Weighted clusters for the spin-1 Heisenberg model on the breathing kagome lattice, J = (1, 0.2)

Spins 1 sit on the infinite breathing kagome lattice. Its 2D cell has three sites (A1 to A3), and A2(1,−1) is A2 shifted by (1,−1) cells. Each cell's six bonds form two symmetry classes:
class 1, J₁ = 1: A1–A2, A1–A3, A2–A3 (making triangles)
class 2, J₂ = 0.2: A1–A2(1,−1), A1–A3(0,−1), A2–A3(−1,0) (making triangles)
H = Σ J Sᵢ·Sⱼ counts each bond once, with ħ = 1. Bound the ground-state energy per site, e.

Bounds are rounded outwards (lower ones down, upper ones up), and a tiny safety margin can shift even round values. Gaps and percentages come from the printed numbers.

Let c₁, c₂ be the means of ⟨S·S⟩ over each class. Then e = c₁ + 0.2 c₂. Adding angular momenta shows 3c₂ ≥ −3 on a triangle (A1, A3(0,−1), A2(1,−1)) and 3c₁ ≥ −3 on a triangle (A1, A2, A3). Multiplying by 1/15 and 1/3 and summing gives e ≥ −1.2000.

Any state bounds e from above. These repeat a unit along the given cell vectors, perhaps with commuting or disjoint gates on top, so that interval arithmetic can evaluate them on the infinite lattice.
optimized unit | repeated by | e ≤
three unentangled spins | (1,0) (0,1) | −0.6 + 10⁻⁶
three spins with 6 commuting gates exp(−iθSᶻSᶻ), one a bond, in local axes | (1,0) (0,1) | −0.8241
one 9-site cluster | (1,1) (1,−2) | −1.0080
one 9-site cluster joined by two 3-site gates | (1,1) (1,−2) | −1.0080

For Anderson's cluster bound, spread one cell's total couplings, 3 for c₁ and 0.6 for c₂, over the matching terms in a cluster, to make an operator W. Averaged over its symmetry copies, ⟨W⟩ = 3e in the ground state, so e ≥ λ/3 for its lowest eigenvalue λ. The weights can be tuned, and other terms added with weights that cancel over equivalent places, since neither changes that average. These are five of 35 clusters tried with tuned weights, each the best trade-off of bound and simplicity in its size range, except III, picked as a weaker contrast:
I, A1 with its four neighbours: A1, A2, A3, A3(0,−1), A2(1,−1)
II, a class-2 triangle with three of its six neighbours: A1, A3(0,−1), A2(1,−1), A2, A3, A1(0,−1)
III, a hexagon: A1, A2, A3(−1,0), A1(−1,0), A2(0,−1), A3(0,−1)
IV, A1 with its four neighbours and two further sites: A1, A2, A3, A3(0,−1), A2(1,−1), A2(1,0), A3(−1,0)
V, a class-1 triangle with its six neighbours: A1, A2, A3, A1(0,1), A2(1,0), A3(−1,0), A3(0,−1), A1(−1,1), A2(1,−1)

The table has certified lower bounds on e, with the number of free weights in brackets. The gap is from a row's best bound to the best trial state's energy, relative to that energy's magnitude, 1.0080.
cluster | sites | bonds by class | equal weights | tuned weights | added pair terms | added four-site terms | gap | seconds
I | 5 | 3+3 | −1.1334 | −1.0517 (2) | −1.0366 (4) | none free | 2.8% | 0.1
II | 6 | 4+3 | −1.2966 | −1.0517 (5) | −1.0366 (18) | −1.0365 (30) | 2.8% | 0.6
III | 6 | 3+3 | −2.0322 | none free | none free | none free | 102% | <0.1
IV | 7 | 3+5 | −1.1003 | −1.0502 (3) | −1.0366 (10) | −1.0365 (16) | 2.8% | 1
V | 9 | 3+9 | −1.1334 | −1.0360 (1) | −1.0360 (2) | not run | 2.8% | 3
On V, tuned weights close 78% of the gap from −1.1334 and added pair terms none. The 5 sites of I beat the 6 of III by 0.9956.

Number the sites of V from 1 to 9. Each row's terms share its weight evenly.
for | terms | equal weight | mean in a ground state of that W | tuned weight
c₁ | 1–2, 1–3, 2–3 | 3 | −1.000 | 3
c₂ | 1–7, 1–9, 2–6, 2–8, 3–4, 3–5 | 0.4 | 0.000 | 0.546
c₂ | 4–5, 6–8, 7–9 | 0.2 | −2.000 | 0.054
Equal weights let c₂ be −2.000 on 4–5 but 0.000 on the equivalent 1–7. Tuning gives these two terms the weights 0.018 and 0.091, and both means become −0.339 in a mixture of the tuned W's lowest states. For total Sᶻ = 0, 1, 2, 3, 4, W's lowest levels are −3.1081, −3.1014, −3.0889, −3.0697, −3.0442, and no other sector goes below the least of them. With these rounded weights, interval Cholesky factorization proves W ≥ −3.1082, so e ≥ −1.0361. The table's −1.0360 comes from a separate certificate, with the weights tuned to seven decimals.

The best lower bound is the table's entry for V with tuned weights, whose certificate isn't printed. So −1.0360 ≤ e ≤ −1.0080, which is 0.4080 to 0.4360 below the unentangled state's −0.6. Diagonalizing 12 sites with periods (2,−2) (1,1) gives an uncertified −1.0304.
uncertified mean | optimum of cluster V | best trial state | difference × coefficient in e
c₁ | −0.9683 | −0.9929 | −0.0246
c₂ | −0.3380 | −0.0754 | 0.0525
The last column adds up to 0.0279, which differs from cluster V's gap of 0.0280 owing to rounding.

Retuning cluster IV, without added terms, at other values of J₂ gives these bounds, beside its uncertified means:
J₂ | e ≥ | c₁ | c₂
−0.4 | −1.1951 | −0.87 | 0.81
−0.2 | −1.0564 | −0.95 | 0.53
0 | −1.0001 | −1.00 | 0.0001
0.4 | −1.1599 | −0.91 | −0.63
0.6 | −1.2950 | −0.87 | −0.71
1 | −1.6001 | −0.80 | −0.80
Used as a trial state at another J₂, the original ground state has energy e + (c₂)(J₂ − 0.2), which can't be below that row's bound. Since e ≤ −1.0080, J₂ = 0.6 gives c₂ ≥ (−1.2950 + 1.0080)/0.4 ≥ −0.718 and J₂ = 0 gives c₂ ≤ (−1.0001 + 1.0080)/(−0.2) ≤ −0.039.